Deep tunnelling of SiD₃ in (fluoromethyl)silane

The SiD₃ group of (fluoromethyl)silane (SMILES FC[SiH3]) turns about its Si–C bond. In cm⁻¹, on 2π-periodic functions,

H = −2.47 d²/dφ² + V, V = 728(1 − cos 3φ)/2 + 2(1 − cos 6φ)/2.

V was fitted to MP2/def2-TZVPP energies along a relaxed scan, and F = 2.47 comes from the reduced moment of inertia; the rounded numbers define H.

The ground state, of energy E₀, has period 2π/3. The lowest level whose state gains a phase exp(2πi/3) over that angle lies higher by δ. Bound δ without subtracting two energies. All claims are about this model, not about experiment.

Bounds on E₀, δ and the integrals M and R are rounded outwards (lower ones down, upper ones up), but the tabulated q± and ψ± to the nearest. Ratios, percentages and bounds on δ come from the printed numbers.

Put θ = 3φ, let ψ be the ground state, and write M = ∫ψ² dθ and R = ∫ψ⁻² dθ over one period. Write the other state as fψ, with f(θ + 2π) = exp(2πi/3)f(θ). Then δ = min 22.23∫ψ²|f′|²/∫ψ²|f|². Over any period f changes by √3|f|, so by Cauchy–Schwarz 3|f|² ≤ R∫ψ²|f′|², and δ ≥ 66.69/(MR). Since 4·2 < 728, V rises all the way from θ = 0 to π, and ψ falls. Now try f = 1 + (exp(2πi/3) − 1)t, with t(θ) = R⁻¹∫₀^θ ψ⁻². It has |f|² = 1 − 3t(1 − t), and ψ²t ≤ θ/R up to π, so ∫ψ²|f|² ≥ M − 3π²/R and δ ≤ 66.69/(MR − 3π²).

A rough E₀ is enough. With c = cos θ, exp(2.75c) has local energy 197.8856 − 302.8675c + 166.1144c² ≥ 59.8, which is Barta's lower bound. The state cos^10(θ/2) has ⟨c⟩ = 10/11 and energy 22.23·10²/76 + 728/22 + 2·21/(11·12) ≈ 29.25 + 33.09 + 0.32. So 59.8 ≤ E₀ ≤ 62.7.

Start at the barrier top with ψ = 1, ψ′ = 0, and follow ψ″ = qψ, q = (V − E₀)/22.23, into the well. By Sturm's comparison a larger q makes ψ larger. On 6 steps of 30°, use q₊ = (max V − 59.8)/22.23 or q₋ = (min V − 62.7)/22.23, with values of ψ± at each step's end:

θ | V | q₋ | q₊ | ψ₋ | ψ₊
180° to 150° | 728.0 to 679.7 | 27.76 | 30.06 | 7.92 | 8.85
150° to 120° | 679.7 to 547.5 | 21.81 | 27.89 | 96.7 | 143
120° to 90° | 547.5 to 366.0 | 13.64 | 21.94 | 756 | 1760
90° to 60° | 366.0 to 183.5 | 5.434 | 13.77 | 3260 | 13900
60° to 30° | 183.5 to 49.3 | −0.6043 | 5.565 | 7010 | 60500
30° to 0° | 49.3 to 0.0 | −2.821 | −0.4738 | held | 133000

The first entries are cosh(5.268π/6) and cosh(5.483π/6). ψ₋ is held constant from the step on which it would turn down, since the true ψ keeps rising. Integrating exactly, M ≤ 2∫ψ₊² ≤ 1.19×10¹⁰ and R ≤ 2∫ψ₋⁻² ≤ 0.380, which already proves δ ≥ 1.47×10⁻⁸ cm⁻¹. The table refines the steps, and its starred rows use 62.49 ≤ E₀ ≤ 62.491, from 13 plane waves and a Schur complement.

steps | M | R | δ | upper/lower | time
6 | [8.51×10⁷, 1.19×10¹⁰] | [0.364, 0.380] | [1.47×10⁻⁸, 2.16×10⁻⁶] | 150 | 2 ms
20 | [5.60×10⁸, 2.60×10⁹] | [0.3651, 0.3678] | [6.97×10⁻⁸, 3.27×10⁻⁷] | 4.7 | 3 ms
100 | [1.00×10⁹, 1.49×10⁹] | [0.3654, 0.3666] | [1.22×10⁻⁷, 1.83×10⁻⁷] | 1.50 | 7 ms
500 | [1.12×10⁹, 1.33×10⁹] | [0.36559, 0.36646] | [1.36×10⁻⁷, 1.63×10⁻⁷] | 1.20 | 40 ms
2500 | [1.15×10⁹, 1.30×10⁹] | [0.36561, 0.36644] | [1.39×10⁻⁷, 1.59×10⁻⁷] | 1.14 | 200 ms
2500* | [1.163×10⁹, 1.177×10⁹] | [0.366362, 0.366375] | [1.546×10⁻⁷, 1.566×10⁻⁷] | 1.013 | 200 ms
20000* | [1.1691×10⁹, 1.1709×10⁹] | [0.3663679, 0.3663697] | [1.5546×10⁻⁷, 1.5571×10⁻⁷] | 1.0016 | 1.4 s

At 2500 steps the rough E₀ accounts for 90% of ln(upper/lower). In the end E₀ is known to 0.001 cm⁻¹ and δ to 2.5×10⁻¹⁰, or 0.16% of itself; subtraction would need both levels to 12 digits (uncertified, it gives 1.5558×10⁻⁷). Half a tunnelling period of the SiD₃ group in (fluoromethyl)silane is about 0.00011 s. Mathieu's deep-well formula 133.38·√(2/π)·s^(3/4)·exp(−4√s), with s = 728/22.23 ≈ 32.7485 and the term 2(1 − cos 6φ)/2 ignored, gives 1.67×10⁻⁷, or 1.07 times the lower bound.

Gaps and ratios use the printed bounds unless stated. Intermediate decimals and uncertified values are each rounded from full precision. The final bounds are the row with 20000 steps, and the worked staircase is the first row.